A stack of three layers of electrons and holes

Fermions with the Coulomb interaction fill parallel planes, each with density 1/(πr_s²) and a neutralizing background in that plane, with no tunnelling. In Hartree units, we bound the ground-state energy per particle, ε, for d = 15, 30 and 80.

Layer | Height z | Charge | r_s | Flavours | Principal masses
1 | 0 | −1 | 60 | 2 | 1, 4
2 | d | −1 | 50 | 4 | 1
3 | 2d | 1 | 30 | 1 | 2

Bounds on ε are rounded outwards (lower ones down, upper ones up). Gaps and the trial's gain come from the printed numbers.

A layer with ν flavours has kinetic energy at least t = 1/(ν m r_s²), and its Fermi sea has the exchange energy −8/(3π√ν r_s), with m the masses' geometric mean and exchange reduced by the ellipse. From above, each layer is independently a sea, a polarized sea or a crystal (a polarized determinant of Gaussians on a triangular lattice). Let x be its share of the particles.

Layer | Share x | t | Exchange | Best state | Kinetic | Potential
1 | 25/161 | 0.0000694 | −0.00971 | crystal | 0.000782 | −0.01766
2 | 36/161 | 0.000100 | −0.00849 | crystal | 0.00131 | −0.02082
3 | 100/161 | 0.000556 | −0.0283 | crystal | 0.00212 | −0.03502
So Σxt = 0.00038 and ε ≤ −0.0274.

From below (Onsager, Lieb–Narnhofer), smear each charge of layer i, and its background, over a ball of radius Rᵢ, and let zᵢⱼ be the layers' distances. By Newton's theorem that can only lower repulsion, and leaves attraction alone if Rᵢ + Rⱼ ≤ zᵢⱼ. The smeared energy is positive, once the self-energies 3x/(5R) are added. A sheet's potential is −2πn|z|, so unsmearing the backgrounds costs xᵢ⟨|zᵢⱼ + h − h′| − zᵢⱼ⟩/r_s,j² for each ordered pair of layers, h and h′ being heights in their balls. Within a layer that's 18xR/(35r_s²). For hollow shells 3/5 and 18/35 become 1/2 and 2/3.

d = 15 | 1 | 2 | 3
R | 20.8 | 5.8 | 9.2
R/r_s | 0.35 | 0.12 | 0.31
self-energy | 0.00448 | 0.02313 | 0.04051
own background | 0.00046 | 0.00027 | 0.00327
Opposite charges about touch for 1–3 (20.8 + 9.2 ≤ 30) and 2–3 (5.8 + 9.2 ≤ 15). The overlap 1–2 (20.8 + 5.8 > 15) costs 0.00004. So ε ≥ 0.00038 − 0.06812 − 0.00400 − 0.00004, which certifies −0.0718.

d = 30 | 1 | 2 | 3
R | 42.4 | 12.4 | 17.6
R/r_s | 0.71 | 0.25 | 0.59
self-energy | 0.00220 | 0.01082 | 0.02117
own background | 0.00094 | 0.00057 | 0.00625
Opposite charges about touch for 1–3 (42.4 + 17.6 ≤ 60) and 2–3 (12.4 + 17.6 ≤ 30). The overlap 1–2 (42.4 + 12.4 > 30) costs 0.00009. So ε ≥ 0.00038 − 0.03419 − 0.00776 − 0.00009, which certifies −0.0417.

d = 80 | 1 | 2 | 3
R | 63 | 48 | 32
R/r_s | 1.1 | 0.96 | 1.1
self-energy | 0.00148 | 0.00280 | 0.01165
own background | 0.00140 | 0.00221 | 0.01136
Opposite charges about touch for 2–3 (48 + 32 ≤ 80). The overlap 1–2 (63 + 48 > 80) costs 0.00001. So ε ≥ 0.00038 − 0.01593 − 0.01497 − 0.00001, which certifies −0.0306.

ε ≥ | d = 15 | d = 30 | d = 80
equal shells | −0.0705 (R = 7.5) | −0.0412 (R = 15) | −0.0328 (R = 30)
unequal shells | −0.0617 | −0.0385 | −0.0317
unequal balls | −0.0718 | −0.0417 | −0.0306
best gap/0.0278, the trial's gain over Σxt | 123% | 40% | 12%